9 repelling beads joined by 11 springs into two beads bridged by strands of 2, 3, 3 and 3 springs

Classical beads a to i move in a plane. Each of the springs ab, ae, bc, bg, bi, cd, de, df, dh, fg, hi has the energy r²/2, and each of the 36 pairs of beads adds 1/r², r being their distance. Springs can cross. Enclose the lowest energy E₀.

Bounds are rounded outwards (lower ones down, upper ones up), the best c down, and energies in other dimensions up. Unless stated otherwise, gaps come from the printed bounds.

For any w > 0, 1/r² ≥ m(w) − wr²/2 with m = √(2w), and equality at w = 2/r⁴. Giving each pair a weight w leaves Σ m(w) plus a quadratic form in the positions, with the matrix Ω = L − L(w), where L is the springs' graph Laplacian and L(w) that of the weights. So Ω ⪰ 0 proves E₀ ≥ Σ m(w).

Equal weights. The degrees are 2, 4, 2, 4, 2, 2, 2, 2, 2, and det(λ − L) = λ(λ − 1)²(λ − 3)²(λ² − 7λ + 9)². Its lowest nonzero root, 1, must cover the eigenvalue 9w of L(w), so w = 0.1111 (rounded down) and E₀ ≥ 16.96.

Paths. There are 11, 19, 6 pairs at graph distances D = 1, 2, 3. Try w = c/D⁴. By Cauchy–Schwarz a pair's r² is at most D times the sum of r² along a shortest path, so it loads each spring there by c/D³, shared equally among such paths. The loads, divided by c, are
ab bg bi de df dh: 1 + 4/8 + 2/27 = 1.5741
bc cd: 1 + 4/8 = 1.5
ae fg hi: 1 + 2/8 + 2/27 = 1.3241
Loads up to 1 keep Ω ⪰ 0, so c ≈ 0.6353. The unrounded c gives m ≈ 1.1272, 0.2818, 0.1252 and E₀ ≥ 18.50. Testing Ω directly allows c = 0.7409, for 19.98.

Free weights. E is convex in the Gram matrix of the beads, so its minimum in 8 dimensions is easy to find, and its unrounded distances give the best w, here rounded down.
pairs | D | r | w | m | r in 2D
ab bg bi de df dh | 1 | 1.429 | 0.479 | 0.9788 | 1.30–2.05
ae fg hi | 1 | 1.324 | 0.65 | 1.1402 | 1.25–1.43
bc cd | 1 | 1.381 | 0.55 | 1.0488 | 1.05
ac ce cf cg ch ci | 2 | 2.063 | 0.11 | 0.4690 | 1.36–2.28
ad be bf bh dg di | 2 | 2.112 | 0.1 | 0.4472 | 1.37–2.94
ag ai ef eh fh gi | 2 | 2.351 | 0.0654 | 0.3617 | 2.44–3.16
bd | 2 | 1.827 | 0.179 | 0.5983 | 1.93
af ah eg ei fi gh | 3 | 2.698 | 0.0377 | 0.2746 | 1.21–3.62
Ω has the diagonal 0.455, 1.534, 0.24, 1.534, 0.455, 0.455, 0.455, 0.455, 0.455, and exact elimination finds only the positive pivots 0.455, 0.937, 0.101, 0.05, 0.002, 0.197, 0.002, 0.009. So E₀ ≥ 21.30. Weights of 14 digits (<0.01 s) give 21.32, and with the best of 150 descents in 2D,
21.32 ≤ E₀ ≤ 24.10.

Relative to the upper bound, the gap is 30% with equal weights, 23% with paths, 17% with the best c and 12% with free weights. The relaxed optimum spans 4 dimensions (numerically), with Σx² = 5.53, 5.53, 4.30, 1.74 along its principal axes. The trial has Σx² = 10.3, 10.2. Of the gap, from unrounded values, 2.5% is the quadratic form Ω, and the tangents lose 97.5%, led by the rows of ab (22.1%), ad (20.9%) and af (20.8%). The best energies found in 1D (39.08) and in 3D (21.61) obey the same bound.